Adsorbed layer on the triangular lattice, with a hard core, V₇, V₈, V₉ and V₁₀

The infinite triangular lattice consists of the integer points (x, y), with metric R² = x² + xy + y². Each site has an occupation n = 0 or 1, and H = Σ V nᵢnⱼ, counting each pair once, with couplings labelled by symmetry class. No two particles may form a pair of class 1, 2, 3, 4, 5 or 6. The particles model adatoms on the fcc hollow sites of a (111) face, ignoring any lower symmetry of the substrate.

class | R² | example | pairs per site
1 | 1 | (0,0) to (1,0) | 3
2 | 3 | (0,0) to (1,1) | 3
3 | 4 | (0,0) to (2,0) | 3
4 | 7 | (0,0) to (2,1) | 6
5 | 9 | (0,0) to (3,0) | 3
6 | 12 | (0,0) to (2,2) | 3
7 | 13 | (0,0) to (3,1) | 6
8 | 16 | (−3,0) to (1,0) | 3
9 | 19 | (0,0) to (3,2) | 6
10 | 21 | (−3,0) to (1,1) | 6

Bound the least energy per site E₀ at each coverage θ from 0 to close packing, for (V₇, V₈, V₉, V₁₀) = (4, 2, −1, −3), (8, 3, 8, 6), (4, 2, 1, 3), (4, 1, 1, −1) and (8, 6, 1, 3).

With spatial averages θ = ⟨n⟩ and P = ⟨nᵢnⱼ⟩, the energy per site is E = 6V₇P₇ + 3V₈P₈ + 6V₉P₉ + 6V₁₀P₁₀. An inequality that holds in every state of a small cluster can be averaged over all the cluster's symmetry images. That makes it a linear constraint on these moments in any configuration, periodic or not. Below, a, b, c, … are the values on a cluster's sites, in order, and brackets give the classes of their pairs. Coexisting domains of two structures attain the chord between their points (θ, E). Kanamori's method proves a chord to be E₀ by writing E minus the chord as a sum of nonnegative terms.

For (4, 2, −1, −3), E = 24P₇ + 6P₈ − 6P₉ − 18P₁₀. A search of periodic cells suggests these structures, with moments (θ, P₇, P₈, P₉, P₁₀):
I: the empty lattice; (0, 0, 0, 0, 0); E = 0
II: particles only where 4x − y ≡ 0 mod 21 (21-site √21×√21 cell); (1/21, 0, 0, 0, 1/42); E = −3/7
III: particles only where 3x − y ≡ 0 mod 17 (17-site cell); (1/17, 1/102, 0, 1/102, 1/102); E = 0
IV: particles only where 3x − y ≡ 0 mod 13 (13-site √13×√13 cell); (1/13, 1/26, 0, 0, 0); E = 12/13

On the 8-site cluster a (0,−1), b (1,−1), c (0,0), d (1,0), e (2,0), f (1,1), g (2,1), k (−3,4), add these lines, whose means follow the arrows:
  k → θ
  −(ck + fk) → −2P₇
  −dk → −P₈
  −(ak + gk) → −2P₉
  −(bk + ek) → −2P₁₀
Over 16 allowed states the least sum is 0, so L₁ = θ − 2P₇ − P₈ − 2P₉ − 2P₁₀ ≥ 0.
Chord I–II is exact, as E + 9θ = 9L₁ + 42P₇ + 15P₈ + 12P₉ ≥ 0.
On the 21-site cluster a (2,−2), b (0,−1), c (1,−1), d (2,−1), e (3,−1), f (−1,0), g (0,0), k (1,0), l (2,0), m (3,0), o (−1,1), p (0,1), r (1,1), s (2,1), t (−2,2), u (−1,2), v (0,2), w (1,2), β (2,2), γ (−1,3), ζ (0,3), add:
  −(a + b + c + d + e + f + g + k + l + m + o + p + r + s + t + u + v + w + β + γ + ζ) → −21θ
  au + aw + bm + bw + bγ + cβ + cζ + dt + dγ + ef + eu + eζ + fs + fζ + mo + mγ + oβ + st → 18P₇
  at + aβ + bζ + eγ + fm + tβ → 6P₈
  aγ + aζ + bβ + et + fβ + mt → 6P₉
Over 55 allowed states the least sum is −1, so L₂ = 1 − 21θ + 18P₇ + 6P₈ + 6P₉ ≥ 0.
On a (2,−2), b (3,−2), c (0,−1), d (1,−1), e (2,−1), f (3,−1), g (−1,0), k (0,0), l (1,0), m (2,0), o (3,0), p (−1,1), r (0,1), s (1,1), t (2,1), u (3,1), v (−1,2), w (0,2), β (1,2), γ (2,2), ζ (−1,3), η (0,3), add:
  −(a + b + c + d + e + f + g + k + l + m + o + p + r + s + t + u + v + w + β + γ + ζ + η) → −22θ
  au + av + aβ + bp + bw + bγ + co + cβ + cζ + dγ + dη + eζ + fg + fv + fη + gt + gη + ku + op + oζ + pγ + uv → 22P₇
  aγ + bv + cη + fζ + go + pu → 6P₈
  aζ + aη + bη + cu + cγ + gγ → 6P₉
  bζ + gu → 2P₁₀
Over 63 allowed states the least sum is −1, so L₃ = 1 − 22θ + 22P₇ + 6P₈ + 6P₉ + 2P₁₀ ≥ 0.
Chord II–III is exact, as E − ((153/4)θ − 9/4) = (39/4)L₁ + (3/2)L₂ + (3/4)L₃ + (9/4)P₈ ≥ 0.
On a (2,−2), b (0,−1), c (1,−1), d (2,−1), e (3,−1), f (−1,0), g (0,0), k (1,0), l (2,0), m (3,0), o (−1,1), p (0,1), r (1,1), s (2,1), t (3,1), u (−2,2), v (−1,2), w (0,2), β (1,2), γ (2,2), ζ (−1,3), η (0,3), κ (1,3), add:
  −(a + c + d + e + g + k + l + m + o + p + r + s + u + v + w + β + γ + ζ + η) → −19θ
  av + aβ + cγ + cη + du + dζ + ev + eη + mo + mζ + oγ + su → 12P₇
  au + aγ + eζ + uγ → 4P₈
  aζ + aη + eu + mu − (bt + fκ) → 2P₉
  −(bκ + ft) → −2P₁₀
Over 75 allowed states the least sum is −1, so L₄ = 1 − 19θ + 12P₇ + 4P₈ + 2P₉ − 2P₁₀ ≥ 0.
Chord III–IV is exact, as E − (51θ − 3) = 6L₁ + 3L₄ ≥ 0.
Also 1/13 − θ = (6/13)L₁ + (1/13)L₄ + (2/13)P₈ + (10/13)P₉ + (14/13)P₁₀, so IV is close-packed.

So at chemical potential μ the ground state has θ = 1/21 for −9 < μ < 153/4 and θ = 1/17 for 153/4 < μ < 51. A linear program at fixed θ also bounds E₀, starting from the range that the one-site moment leaves each term alone (Fréchet's inequalities). The table gives its bound at the θ of II, III and IV as larger clusters are admitted, and the worst gap there, relative to |E| = 12/13 of IV.

θ | 1/21 | 1/17 | 1/13 | gap
each term alone (Fréchet) | −8/7 | −24/17 | −24/13 | 300%
plus L on ≤ 8 sites | −3/7 | −9/17 | −9/13 | 175%
plus L on ≤ 21 sites | −3/7 | −1/34 | 19/26 | 21%
plus L on ≤ 22 sites | −3/7 | 0 | 19/26 | 21%
plus L on ≤ 23 sites | −3/7 | 0 | 12/13 | 0

For (8, 3, 8, 6), E = 48P₇ + 9P₈ + 48P₉ + 36P₁₀. The candidates are:
I: θ = 0, E = 0
V: particles only at (0,0), with periods (5,0), (0,5) (25-site 5×5 cell); (1/25, 0, 0, 0, 0); E = 0
VI: particles only at (0,0), with periods (4,0), (0,4) (16-site 4×4 cell); (1/16, 0, 1/16, 0, 0); E = 9/16
IV: θ = 1/13, E = 24/13

Chord I–V is exact, as E = 48P₇ + 9P₈ + 48P₉ + 36P₁₀ ≥ 0.
On a (2,−2), b (3,−2), c (0,−1), d (1,−1), e (2,−1), f (3,−1), g (−1,0), k (0,0), l (1,0), m (2,0), o (3,0), p (−1,1), r (0,1), s (1,1), t (2,1), u (3,1), v (−1,2), w (0,2), β (1,2), γ (2,2), ζ (−1,3), η (0,3), κ (1,3), add:
  −(a + b + c + d + e + f + g + k + l + m + o + p + r + s + t + u + v + w + β + γ + ζ + η + κ) → −23θ
  au + av + aβ + bp + bw + bγ + co + cβ + cζ + dγ + dη + eζ + eκ + fg + fv + fη + gt + gη + ku + kκ + op + oζ + pγ + uv → 24P₇
  aγ + bv + cη + dκ + fζ + go + pu → 7P₈
  aζ + aη + bη + bκ + cu + cγ + gγ + gκ → 8P₉
  aκ + bζ + cκ + gu → 4P₁₀
Over 71 allowed states the least sum is −1, so L₅ = 1 − 23θ + 24P₇ + 7P₈ + 8P₉ + 4P₁₀ ≥ 0.
On a (2,−2), b (3,−2), c (0,−1), d (1,−1), e (2,−1), f (3,−1), g (4,−1), k (−1,0), l (0,0), m (1,0), o (2,0), p (3,0), r (4,0), s (−1,1), t (0,1), u (1,1), v (2,1), w (3,1), β (−1,2), γ (0,2), ζ (1,2), η (2,2), κ (−1,3), ξ (0,3), π (1,3), add:
  −(k + r) − 2(a + b + c + d + e + f + g + l + m + o + p + s + t + u + v + w + β + γ + ζ + η + κ + ξ + π) → −48θ
  2(aw + aβ + aζ + bs + bγ + bη + cp + cζ + cκ + dη + dξ + eκ + eπ + fβ + fξ + gl + gγ + gπ + lw + lπ + ps + pκ + sη + wβ) + dr + fk + kv + kξ + rt + rξ → 54P₇
  2(aη + bβ + cg + cξ + dπ + fκ + gξ + sw) + kp + lr → 18P₈
  2(aκ + aξ + bξ + bπ + cw + cη + gs + gβ) + kη + kπ + rβ + rκ → 20P₉
  2(aπ + bκ + cπ + gκ) + cr + gk + kw + rs → 12P₁₀
Over 101 allowed states the least sum is −2, so L₆ = 1 − 24θ + 27P₇ + 9P₈ + 10P₉ + 6P₁₀ ≥ 0.
Chord V–VI is not proved: E − (25θ − 41/39) = (3/13)L₅ + (32/39)L₆ + (264/13)P₇ + (1480/39)P₉ + (392/13)P₁₀ ≥ 0 falls 2/39 short, at moments (2/39, 0, 1/39, 0, 0) for which no structure was found.
On a (1,−1), b (2,−1), c (3,−1), d (0,0), e (1,0), f (2,0), g (3,0), k (−1,1), l (0,1), m (1,1), o (2,1), p (3,1), r (−1,2), s (0,2), t (1,2), u (2,2), v (0,3), w (1,3) [141 pairs excluded; au, av, bw, cr, cv, dp, dw, gk, ku, pr in class 7; aw, kp in 8], the integer N = a+b+c+d+e+f+g+k+l+m+o+p+r+s+t+u+v+w has ⟨N⟩ = 18θ and ⟨N²⟩ = 18θ + 20P₇ + 4P₈, so (N−1)(N−2) ≥ 0 gives L₇ = 1 − 18θ + 10P₇ + 2P₈ ≥ 0.
Chord VI–IV is exact, as E − (89θ − 5) = L₁ + 5L₇ + 50P₉ + 38P₁₀ ≥ 0.
At θ = 1/13 the linear program's bound, with Fréchet's inequalities always kept, drops from 24/13 to 9/5 without L₁. No other single L matters there.

For (4, 2, 1, 3), E = 24P₇ + 6P₈ + 6P₉ + 18P₁₀. The candidates are:
I: θ = 0, E = 0
V: θ = 1/25, E = 0
VII: particles only where 2x − 3y ≡ 0 mod 19 (19-site √19×√19 cell); (1/19, 0, 0, 1/38, 0); E = 3/19
VI: θ = 1/16, E = 3/8
IV: θ = 1/13, E = 12/13

Chord I–V is exact, as E = 24P₇ + 6P₈ + 6P₉ + 18P₁₀ ≥ 0.
Chord V–VII is not proved: E − ((25/2)θ − 25/48) = (25/48)L₆ + (159/16)P₇ + (21/16)P₈ + (19/24)P₉ + (119/8)P₁₀ ≥ 0 falls 1/48 short, at moments (1/24, 0, 0, 0, 0) for which no structure was found.
Chord VII–VI is exact, as E − (22θ − 1) = L₁ + L₅ + 2P₇ + 16P₁₀ ≥ 0.
On a (1,−1), b (2,−1), c (3,−1), d (0,0), e (1,0), f (2,0), g (3,0), k (−1,1), l (0,1), m (1,1), o (2,1), p (3,1), r (−1,2), s (0,2), t (1,2), u (2,2), v (−1,3), w (0,3), β (1,3) [156 pairs excluded; au, aw, bv, bβ, cr, cw, dp, dβ, gk, gv, ku, pr in 7; aβ, cv, kp in 8], N = a+b+c+d+e+f+g+k+l+m+o+p+r+s+t+u+v+w+β has ⟨N⟩ = 19θ and ⟨N²⟩ = 19θ + 24P₇ + 6P₈, so (N−1)(N−2) ≥ 0 gives L₈ = 1 − 19θ + 12P₇ + 3P₈ ≥ 0.
Chord VI–IV is exact, as E − (38θ − 2) = 2L₈ + 6P₉ + 18P₁₀ ≥ 0.
So θ = 1/16 for 22 < μ < 38. This leaves out the structures next to an unproved chord.

For (4, 1, 1, −1), E = 24P₇ + 3P₈ + 6P₉ − 6P₁₀. The candidates are:
I: θ = 0, E = 0
II: θ = 1/21, E = −1/7
VI: θ = 1/16, E = 3/16
IV: θ = 1/13, E = 12/13

Chord I–II is exact, as E + 3θ = 3L₁ + 30P₇ + 6P₈ + 12P₉ ≥ 0.
Chord II–VI is exact, as E − ((111/5)θ − 6/5) = (21/5)L₁ + (6/5)L₃ + 6P₇ + (36/5)P₉ ≥ 0.
Chord VI–IV is exact, as E − (51θ − 3) = 3L₁ + 3L₇ + 12P₉ ≥ 0.
So θ = 1/21 for −3 < μ < 111/5 and θ = 1/16 for 111/5 < μ < 51. At θ = 1/13 the linear program's bound drops from 12/13 to 5/13 without L₁. No other single L matters there.

For (8, 6, 1, 3), E = 48P₇ + 18P₈ + 6P₉ + 18P₁₀. The candidates are:
I: θ = 0, E = 0
V: θ = 1/25, E = 0
VII: θ = 1/19, E = 3/19
VIII: particles only where 3x − y ≡ 0 mod 15 (15-site cell); (1/15, 1/45, 0, 0, 0); E = 16/15
IV: θ = 1/13, E = 24/13

Chord I–V is exact, as E = 48P₇ + 18P₈ + 6P₉ + 18P₁₀ ≥ 0.
Chord V–VII is not proved: E − ((25/2)θ − 25/48) = (25/48)L₆ + (543/16)P₇ + (213/16)P₈ + (19/24)P₉ + (119/8)P₁₀ ≥ 0 falls 1/48 short, at moments (1/24, 0, 0, 0, 0) for which no structure was found.
Chord VII–VIII is exact, as E − ((259/4)θ − 13/4) = (3/5)L₆ + (53/20)L₈ + (93/20)P₈ + (72/5)P₁₀ ≥ 0.
Chord VIII–IV is exact, as E − (76θ − 4) = 4L₈ + 6P₈ + 6P₉ + 18P₁₀ ≥ 0.
So θ = 1/15 for 259/4 < μ < 76. This leaves out the structures next to an unproved chord.

The searches whose results were kept took 2 s.